Testing seven moments of three qubits

X, Y, Z are Pauli matrices. Does any state have these means?
  (a) ⟨X₃⟩ = −0.5, ⟨Z₁⟩ = 0.5, ⟨X₁X₂⟩ = −0.5, ⟨X₁Z₃⟩ = 0.5, ⟨X₂Z₃⟩ = −0.5, ⟨Z₁X₃⟩ = −0.5, ⟨X₁X₂X₃⟩ = 0.5
  (b) ⟨X₃⟩ = 0.4, ⟨Z₁⟩ = −0.8, ⟨X₁X₂⟩ = 0.1, ⟨X₁Z₃⟩ = −0.1, ⟨X₂Z₃⟩ = −0.5, ⟨Z₁X₃⟩ = −0.4, ⟨X₁X₂X₃⟩ = 0.3
  (c) ⟨X₃⟩ = −0.2, ⟨Z₁⟩ = 0.5, ⟨X₁X₂⟩ = −0.5, ⟨X₁Z₃⟩ = −0.6, ⟨X₂Z₃⟩ = 1, ⟨Z₁X₃⟩ = −0.2, ⟨X₁X₂X₃⟩ = 0
  (d) ⟨X₃⟩ = 0.5, ⟨Z₁⟩ = 0.7, ⟨X₁X₂⟩ = 0.1, ⟨X₁Z₃⟩ = 0.3, ⟨X₂Z₃⟩ = 0.2, ⟨Z₁X₃⟩ = 0.1, ⟨X₁X₂X₃⟩ = 0.6

(a) For A = x₁ + x₂·X₁X₂ + x₃·X₃ + x₄·Z₁X₃ + x₅·X₂Z₃ with real x, every state has ⟨A†A⟩ = xᵀMx ≥ 0. Here Mᵢⱼ is the real part of ⟨Oᵢ†Oⱼ⟩, for the operators O in A:
  M₁₁ = 1; M₁₂ = ⟨X₁X₂⟩; M₁₃ = ⟨X₃⟩; M₁₄ = ⟨Z₁X₃⟩; M₁₅ = ⟨X₂Z₃⟩
  M₂₂ = 1; M₂₃ = ⟨X₁X₂X₃⟩; M₂₄ = 0; M₂₅ = ⟨X₁Z₃⟩
  M₃₃ = 1; M₃₄ = ⟨Z₁⟩; M₃₅ = 0
  M₄₄ = 1; M₄₅ = 0
  M₅₅ = 1
With the given numbers, M = [[1, −0.5, −0.5, −0.5, −0.5], [−0.5, 1, 0.5, 0, 0.5], [−0.5, 0.5, 1, 0.5, 0], [−0.5, 0, 0.5, 1, 0], [−0.5, 0.5, 0, 0, 1]]. No principal 2 × 2 minor is negative. Completing squares,
  2xᵀMx = (1/2)(−x₁ + x₃ + 2x₄)² + (1/2)(−x₁ + x₂ + 2x₅)² + (1/4)(2x₁ − x₂ − x₃)² + (1/20)(5x₂ + 3x₃)² + (4/5)x₃².

No square has a negative coefficient, which proves nothing by itself. But the means are those of |↑↑↑⟩ + |↑↑↓⟩ − 3|↑↓↑⟩ + 2|↑↓↓⟩ − 2|↓↑↓⟩ − |↓↓↑⟩ (with Z = 1 on ↑), of squared norm 20.

(b) With the given numbers, M = [[1, 0.1, 0.4, −0.4, −0.5], [0.1, 1, 0.3, 0, −0.1], [0.4, 0.3, 1, −0.8, 0], [−0.4, 0, −0.8, 1, 0], [−0.5, −0.1, 0, 0, 1]]. Completing squares,
  10xᵀMx = (2/5)(−2x₁ − 4x₃ + 5x₄)² + (1/10)(−5x₁ − x₂ + 10x₅)² + (1/90)(4x₁ + 15x₂ + 18x₃)² + (1/1854)(103x₁ − 3x₂)² + (7617/1030)x₂².

The means pass, and are those of |↑↑↓⟩ + |↑↓↓⟩ + 4|↓↑↑⟩ + |↓↑↓⟩ − |↓↓↑⟩, of squared norm 20.

(c) With the given numbers, M = [[1, −0.5, −0.2, −0.2, 1], [−0.5, 1, 0, 0, −0.6], [−0.2, 0, 1, 0.5, 0], [−0.2, 0, 0.5, 1, 0], [1, −0.6, 0, 0, 1]]. Completing squares,
  10xᵀMx = (2/5)(5x₁ − 3x₂ + 5x₅)² + (1/160)(5x₁ + 32x₂)² + (1/10)(−2x₁ + 10x₃ + 5x₄)² + (1/30)(−2x₁ + 15x₄)² − (331/480)x₁².

The squared forms are independent, so a negative coefficient makes xᵀMx negative for some x, and no state has these means. For example, A = 4 + X₃ + Z₁X₃ − 4X₂Z₃ demands 34 + 8⟨X₃⟩ + 8⟨Z₁X₃⟩ − 32⟨X₂Z₃⟩ + 2⟨Z₁⟩ ≥ 0, but 34 + 8·(−0.2) + 8·(−0.2) − 32 + 2·0.5 = −0.2.

(d) With the given numbers, M = [[1, 0.1, 0.5, 0.1, 0.2], [0.1, 1, 0.6, 0, 0.3], [0.5, 0.6, 1, 0.7, 0], [0.1, 0, 0.7, 1, 0], [0.2, 0.3, 0, 0, 1]]. Completing squares,
  10xᵀMx = (1/10)(x₁ + 7x₃ + 10x₄)² + (1/10)(2x₁ + 3x₂ + 10x₅)² + (1/510)(43x₁ + 60x₂ + 51x₃)² + (1/58990)(−792x₁ + 347x₂)² − (4954/1041)x₁².

No state has these means: A = 1 + 2X₁X₂ − 3X₃ + 2Z₁X₃ − X₂Z₃ demands 19 + 4⟨X₁X₂⟩ − 6⟨X₃⟩ + 4⟨Z₁X₃⟩ − 2⟨X₂Z₃⟩ − 12⟨X₁X₂X₃⟩ − 4⟨X₁Z₃⟩ − 12⟨Z₁⟩ ≥ 0, but 19 + 4·0.1 − 6·0.5 + 4·0.1 − 2·0.2 − 12·0.6 − 4·0.3 − 12·0.7 = −0.4.